Necessary and sufficient conditions for the finite-range well (1 − r)²(1 + 2r) to bind

In the continuum in three dimensions, H = −∇² − g v(r) (ħ = 1, mass ½), with v(r) = (1 − r)²(1 + 2r) for r < 1 and v = 0 beyond. For angular momenta ℓ = 0, 1, 3, 4, 6, 7 and 12, bound the coupling at which the first bound state appears.

Bounds and their coefficients are rounded outwards (lower bounds down, sufficient couplings up). The table of lower bounds and the errors come from the printed numbers.

With t = ln r and λ = ℓ + ½, a sector binds exactly when some w(t), which stands for √r times the radial function, has ∫(w′² + λ²w²) dt < g∫q w² dt, where q = r²v. Hölder's inequality and the sharp Sobolev inequality on the line then require g^p I(p) ≥ C(2λ)^(2p−1), with I(p) = ∫q^p dt and C = p^p Γ(p)²/((p − 1)^(p−1) Γ(2p)) (Glaser–Martin–Grosse–Thirring). p = 1 is Bargmann's condition.

I(1) = ∫₀¹ [r − 3r³ + 2r⁴] dr = 1/2 − 3/4 + 2/5 = 3/20 = 0.15, so g ≥ 40λ/3
I(5/4) ≈ 0.0790453, so g ≥ 19.636λ^(6/5)
I(3/2) ≈ 0.0427424, so g ≥ 20.890λ^(4/3)
I(2) = ∫₀¹ [r³ − 6r⁵ + 4r⁶ + 9r⁷ − 12r⁸ + 4r⁹] dr = 1/4 − 1 + 4/7 + 9/8 − 4/3 + 2/5 = 11/840 ≈ 0.01309524, so g ≥ 20.180λ^(3/2)
I(3) = ∫₀¹ [r⁵ − 9r⁷ + 6r⁸ + 27r⁹ − 36r¹⁰ − 15r¹¹ + 54r¹² − 36r¹³ + 8r¹⁴] dr = 1/6 − 9/8 + 2/3 + 27/10 − 36/11 − 5/4 + 54/13 − 18/7 + 8/15 = 163/120120 ≈ 0.00135698, so g ≥ 17.441λ^(5/3)
I(4) = ∫₀¹ [r⁷ − 12r⁹ + 8r¹⁰ + 54r¹¹ − 72r¹² − 84r¹³ + 216r¹⁴ − 63r¹⁵ − 184r¹⁶ + 216r¹⁷ − 96r¹⁸ + 16r¹⁹] dr = 1/8 − 6/5 + 8/11 + 9/2 − 72/13 − 6 + 72/5 − 63/16 − 184/17 + 12 − 96/19 + 4/5 = 111/739024 ≈ 0.000150198, so g ≥ 15.499λ^(7/4)
I(6) ≈ 2.01748×10⁻⁶, so g ≥ 13.272λ^(11/6)
p → ∞ is Hardy's bound. q peaks at r ≈ 0.558, where dq/dr = 2r − 12r³ + 10r⁴ vanishes, and q ≤ 0.12872 gives g ≥ 7.7688λ².

The resulting lower bounds on g are:
ℓ | p = 1 | 5/4 | 3/2 | 2 | 3 | 4 | 6 | ∞
0 | 6.66 | 8.54 | 8.29 | 7.13 | 5.49 | 4.60 | 3.72 | 1.94
1 | 20.0 | 31.9 | 35.8 | 37.07 | 34.2 | 31.5 | 27.9 | 17.4
3 | 46.6 | 88.2 | 111 | 132 | 140.7 | 138.8 | 131 | 95.1
4 | 60.0 | 119 | 155 | 192 | 213.9 | 215.4 | 209.1 | 157
6 | 86.6 | 185 | 253 | 334 | 394 | 410.1 | 410.4 | 328
7 | 100 | 220 | 306 | 414 | 501 | 526.8 | 533.5 | 436
12 | 166 | 406 | 606 | 891 | 1174 | 1287 | 1361 | 1213

As v never rises, the s wave also needs √g ∫√v dr ≥ π/2 (Calogero–Cohn), and ∫√v dr ≈ 0.639230 gives g ≥ 6.03. Martin's s-wave condition is g² ∫v dr ∫r²v dr ≥ 1. Here ∫v dr = 1 − 1 + 1/2 = 1/2 = 0.5 and ∫r²v dr = 1/3 − 3/5 + 1/3 = 1/15 ≈ 0.0666667, so g ≥ 5.47.

Any trial w gives a sufficient coupling, the left side's integral over the right's. Calogero's has a kink at r = R, and the Sobolev optimizers are smooth.
ℓ = 0: √min(r/R, R/r) with R = 0.47 gives 1/0.10343, or 9.67. √sech(ln(r/0.43)) gives (3π/8)/0.133027, or 8.86.
ℓ = 1: min(r/R, R/r)^(3/2) with R = 0.5 gives 3/0.062277, or 48.2. sech(3 ln(r/0.46)/2) gives 4/0.104860, or 38.15.
ℓ = 3: min(r/R, R/r)^(7/2) with R = 0.53 gives 7/0.033407, or 210. sech²(7 ln(r/0.5)/4) gives (56/5)/0.0783082, or 143.03.
ℓ = 4: min(r/R, R/r)^(9/2) with R = 0.54 gives 9/0.026876, or 335. sech³(3 ln(r/0.5)/2) gives (576/35)/0.0751176, or 219.1.
ℓ = 6: min(r/R, R/r)^(13/2) with R = 0.55 gives 13/0.019187, or 678. sech³(13 ln(r/0.52)/6) gives (832/35)/0.0569971, or 417.1.
ℓ = 7: min(r/R, R/r)^(15/2) with R = 0.56 gives 15/0.016742, or 896. sech⁵(3 ln(r/0.52)/2) gives (2560/77)/0.0617134, or 538.8.
ℓ = 12: min(r/R, R/r)^(25/2) with R = 0.56 gives 25/0.010206, or 2450. sech⁸(25 ln(r/0.53)/16) gives (163840/2431)/0.0488223, or 1380.5.

A validated node count gives the true thresholds, and relative errors are measured from the middle of its interval. The table has them for the better upper bound and for the best finite p above. Its last columns share out the latter's loss, unless that is negligible, between the two inequalities, in the true state (uncertified).
ℓ | between | upper bound's error | p | its error | Hölder's share | Sobolev's
0 | 8.709 and 8.710 | 1.7% | 5/4 | 1.9% | 83% | 17%
1 | 37.912 and 37.913 | 0.63% | 2 | 2.2% | 81% | 19%
3 | 142.469 and 142.470 | 0.39% | 3 | 1.2% | 77% | 23%
4 | 217.82 and 217.83 | 0.59% | 4 | 1.1% | 69% | 31%
6 | 414.87 and 414.88 | 0.54% | 6 | 1.1% | 59% | 41%
7 | 536.61 and 536.62 | 0.41% | 6 | 0.58% | 64% | 36%
12 | 1378.07 and 1378.08 | 0.18% | 6 | 1.2% | 59% | 41%